Pairing of 35 active electrons in levels of a periodic 3×3×3 tight-binding lattice: quasi-spin bounds

The model keeps four levels at ε = 0, 3, 6, 9 (in model units), with room for 1, 6, 12, 8 time-reversed pairs. Of the 35 electrons, one in level 3 stays unpaired (seniority 1), and its fixed energy 6 is left out. With p_j pairs in level j, and S₊ = Σ S_j₊ creating a pair in any state,
H = 6 p₂ + 12 p₃ + 18 p₄ − G S₊S₋, G = 0.3.
Bound the lowest energy E in this sector.

Bounds are rounded outwards (lower ones down, upper ones up), and the terms that go into them to the safe side. Gaps come from the printed numbers, unless stated otherwise.

Blocking leaves Ω = 1, 6, 11, 8 places for 17 pairs. The levels are quasi-spins 1/2, 3, 11/2, 4, with S_j₊S_j₋ = p_j(Ω_j − p_j + 1). The Fermi sea p = (1, 6, 10, 0) gives E ≤ 156 − 0.3·(1·1 + 6·1 + 10·2) = 147.9. The total quasi-spin is ≤ 13, so its Casimir gives S₊S₋ ≤ 17·10 = 170 and E ≥ 156 − 0.3·170 = 105. The state φ that attains 170 fills each level to 17/26, and has energy (17/26)·312 − 51 ≤ 153.00.

Schur complement. The state φ draws 17 of 26 places without replacement, so its energy variance is (17·9/25)·[4392/26 − (312/26)²] ≤ 152.53. Orthogonal to φ the quasi-spin is ≤ 12, so S₊S₋ ≤ 16·9 and H ≥ 156 − 0.3·144 = 112.8. The lower root of (153 − E)(112.8 − E) = 152.53 gives E ≥ 109.30.

Two-level pieces. Write H as a sum of three pieces, each with one step of the spectrum and a share of G, so that E is at least the sum of their minima. With q pairs above level k, a piece is tridiagonal in q, for two quasi-spins that Perron–Frobenius makes maximal.
k | piece | quasi-spins | q | lowest ≥
1 | 6 q − 0.003 S₊S₋ | 1/2, 25/2 | 16 to 17 | 95.516
2 | 6 q − 0.081 S₊S₋ | 7/2, 19/2 | 10 to 17 | 50.552
3 | 6 q − 0.216 S₊S₋ | 9, 4 | 0 to 8 | −14.508
Piece 1 has diagonal (95.517, 101.541) and off-diagonal −0.003·(√153). Shifted by −95.516, its pivots are 0.00100, 4.6 > 0.
Piece 2 has diagonal (51.333, 57.009, 63.009, 69.333, 75.981, 82.953, 90.249, 97.869) and off-diagonal −0.081·(√693, √1152, √1365, √1344, √1125, √768, √357). Shifted by −50.552, its pivots are 0.781, 0.635, 0.559, 2.77, 22.2, 32.1, 39.5, 47 > 0.
Summing all three, E ≥ 131.56.

Barta. No off-diagonal element of H is positive, so E is at least the least local energy Hψ/ψ of any ψ > 0. With the amplitude Π x_j^p_j on each placement of the 17 pairs, Hψ/ψ = Σ 2ε_j p_j − G[17 + (Σ p_j/x_j)(Σ (Ω_j − p_j) x_j)]. For x = 1, 0.733, 0.455, 0.196, the five lowest of the 90 fillings p and the highest are
(1, 6, 10, 0): 156 − 0.3·(17 + 31.164·2.023) ≥ 131.98
(1, 6, 2, 8): 204 − 0.3·(17 + 54.398·4.095) ≥ 132.07
(1, 0, 8, 8): 240 − 0.3·(17 + 59.399·5.763) ≥ 132.20
(0, 0, 9, 8): 252 − 0.3·(17 + 60.597·6.308) ≥ 132.22
(1, 5, 3, 8): 210 − 0.3·(17 + 55.232·4.373) ≥ 132.44
(0, 3, 11, 3): 204 − 0.3·(17 + 43.575·4.179) ≥ 144.27
So E ≥ 131.98.

Cauchy–Schwarz. Here the hole ordering S₊S₋ = S₋S₊ + 8 does better. With weights w = 0.02, 0.17, 0.44, 0.37 of sum 1, S₋S₊ ≤ Σ S_j₋S_j₊/w_j, so H ≥ Σ f_j(p_j) − 2.4 with convex f_j:
f₁ = −(0.3/0.02)(p + 1)(1 − p), increments 15.00
f₂ = 6 p − (0.3/0.17)(p + 1)(6 − p), increments −1.06, 2.47, 6.00, 9.53, 13.06, 16.59
f₃ = 12 p − (0.3/0.44)(p + 1)(11 − p), increments 5.86, 7.23, 8.59, 9.95, …, 19.50
f₄ = 18 p − (0.3/0.37)(p + 1)(8 − p), increments 13.14, 14.76, 16.38, 18.00, 19.62, 21.24, 22.86, 24.49
The 17 smallest increments end at 16.38 (next: 16.59) and give p = (1, 5, 8, 3), so E ≥ 0 + 19.411 + 77.59 + 37.783 − 2.4 ≥ 132.38.

The projected BCS state (S₁₊ + 0.66 S₂₊ + 0.34 S₃₊ + 0.13 S₄₊)¹⁷|blocked⟩/17! has a squared norm of about 1.26×10⁻⁹, the t¹⁷ coefficient of (1 + t) (1 + 0.4356 t)⁶ (1 + 0.1156 t)¹¹ (1 + 0.0169 t)⁸. It has ⟨p⟩ ≈ 0.965, 5.53, 8.25, 2.25 and, from unrounded values, Σ 2ε_j⟨p_j⟩ ≤ 172.7607 and ⟨S₊S₋⟩ ≥ 121.9197, so E ≤ 172.7607 − 0.3·121.9197 ≤ 136.185. Barta's least and greatest local energies Hψ/ψ for a converged ψ > 0 (90 components, 10 ms) give 136.143 ≤ E ≤ 136.144, with ⟨p⟩ ≈ 0.964, 5.52, 8.21, 2.30. That upper bound is a gain of 11.756 on the sea, of which this projected state misses 0.35%.

The column G = 0.3 gives the gap from each lower bound above to 136.144, as a share of that gain. The other two use their own gains, and retuned, unrounded bounds.
method | G = 0.075 | G = 0.3 | G = 1.2 | time
Casimir | 3446% | 265% | 34% | <1 ms
Schur | 3828% | 228% | 14% | <1 ms
two-level pieces | 192% | 39% | 2.2% | 20 ms
Barta | 293% | 35% | 1.3% | 40 ms
Cauchy–Schwarz | 430% | 32% | 17% | 50 ms